Heisenberg network of five spins with a mode that reaches one spin

With Pauli matrices X, Y, Z, and no cut-off on the quanta, whose energy is the unit,
H = h + a†a + gV(a + a†), g = 2,
h = 0.5(X₁ + X₂ + X₃ + X₄ + X₅) + X₁X₂ + Y₁Y₂ + Z₁Z₂ + X₁X₄ + Y₁Y₄ + Z₁Z₄ + X₂X₃ + Y₂Y₃ + Z₂Z₃ + X₂X₅ + Y₂Y₅ + Z₂Z₅ + X₃X₄ + Y₃Y₄ + Z₃Z₄ + X₃X₅ + Y₃Y₅ + Z₃Z₅ + X₄X₅ + Y₄Y₅ + Z₄Z₅,
V = Z₅.
Enclose the lowest energy E.

Bounds, which may include a small safety margin, are rounded outwards (lower ones down, upper ones up). Gaps come from the printed numbers.

h has the lowest level −9.500. With |A|² = A†A, dropping |a + gV|² leaves h − 4V² ≥ −13.500, where
V² = 1.
The bound ignores the commutators
C = [h, V] = −iY₅ − 2i(X₂Y₅ − Y₂X₅ + X₃Y₅ − Y₃X₅ + X₄Y₅ − Y₄X₅),
D = [V, C] = −2X₅ − 4(X₂X₅ + Y₂Y₅ + X₃X₅ + Y₃Y₅ + X₄X₅ + Y₄Y₅),
C†C = 25 + 4(X₂ + X₃ + X₄) + 8(X₂X₃ + Y₂Y₃ + X₂X₄ + Y₂Y₄ − Z₂Z₅ + X₃X₄ + Y₃Y₄ − Z₃Z₅ − Z₄Z₅).

Eigenstates have ⟨[H, Va]⟩ = ⟨(C − V)a − gV²⟩ = 0. Adding cg times this and its adjoint turns the square into |a + g(1 − c)V − gcC|², and leaves h − g²[(1 + c²)V² − c(1 − c)D + c²C†C]. Its lowest level, a lower bound on E for any c, is at least −12.999 at c = 0.02, −12.810 at 0.03, −12.551 at 0.05, −13.329 at 0.1 and −16.410 at 0.15 (near the best of eleven values tried, 20 ms in all). For c = 0.05 the operator is
h − 4.01V² + 0.19D − 0.01C†C = −4.26 + 0.5X₁ + 0.46(X₂ + X₃ + X₄) + 0.12X₅ + X₁X₂ + Y₁Y₂ + Z₁Z₂ + X₁X₄ + Y₁Y₄ + Z₁Z₄ + Z₂Z₃ + Z₃Z₄ + 0.92(X₂X₃ + Y₂Y₃ + X₃X₄ + Y₃Y₄) − 0.08(X₂X₄ + Y₂Y₄) + 0.24(X₂X₅ + Y₂Y₅ + X₃X₅ + Y₃Y₅ + X₄X₅ + Y₄Y₅) + 1.08(Z₂Z₅ + Z₃Z₅ + Z₄Z₅).

The adiabatic bound works with the coordinate q = (a + a†)/2 instead. The zero-point energy of an oscillator of frequency κ gives a†a ≥ (1 − κ²)q² − (1 − κ)/2, and what is left can be minimized at each q. The lowest level of h + 4qV is concave in q, so it lies above its chords, and its slope is at most 4 in size. At q = 0, ±0.4, …, ±2.4 it is at least −9.501, −10.337, −11.744, −13.257, −14.806, −16.373, −17.95. With κ = 0.05 the worst piece is −8.538 − 3.9175q + 0.9975q² − 0.475, at q ≈ 1.964, so E ≥ −12.860. A finer and wider grid gives −12.859 at κ = 0.05, and a coherent state at q = 2 gives E ≤ −12.372.

Ritz gives −10.408 with 1 quantum, −11.023 with 2, −11.821 with 4, −12.330 with 8 and −12.3828933 with 16. From below, E ≥ x if every 32×32 pivot Fₙ = h + n − x − (n + 1)g²VFₙ₊₁⁻¹V is positive, where a completed square shows Fₙ ≥ n/2 for large n. With that and Ritz at 37 quanta, E is in [−12.3829015, −12.3829014] (0.1 s). Relative to the shift from h's level (≈ 2.88) the gaps are 39% (square), 5.8% (commutator) and 17% (adiabatic).

uncertified means | h | D | C†C
lowest level at c = 0 | −9.50 | 7.33 | 19.22
at c = 0.05 | −9.19 | 4.16 | 14.08
Ritz state, with ⟨a†a⟩ ≈ 3.8 | −8.53 | 1.42 | 13.10

As g varies, with the lower bounds on the left:
g | square | commutator (c) | adiabatic (κ) | E | coherent state
0.5 | −9.750 | −9.633 (0.15) | −9.628 (0.75) | [−9.576, −9.575] | −9.499
1 | −10.500 | −10.074 (0.15) | −10.114 (0.3) | [−9.880, −9.879] | −9.696
1.5 | −11.750 | −10.940 (0.1) | −11.195 (0.1) | [−10.762, −10.761] | −10.723
2 | −13.500 | −12.551 (0.05) | −12.859 (0.05) | [−12.383, −12.382] | −12.372
3 | −18.500 | −17.354 (0.03) | −17.788 (0.05) | [−17.292, −17.291] | −17.289
4 | −25.500 | −24.512 (0.02) | −24.757 (0) | [−24.258, −24.257] | −24.256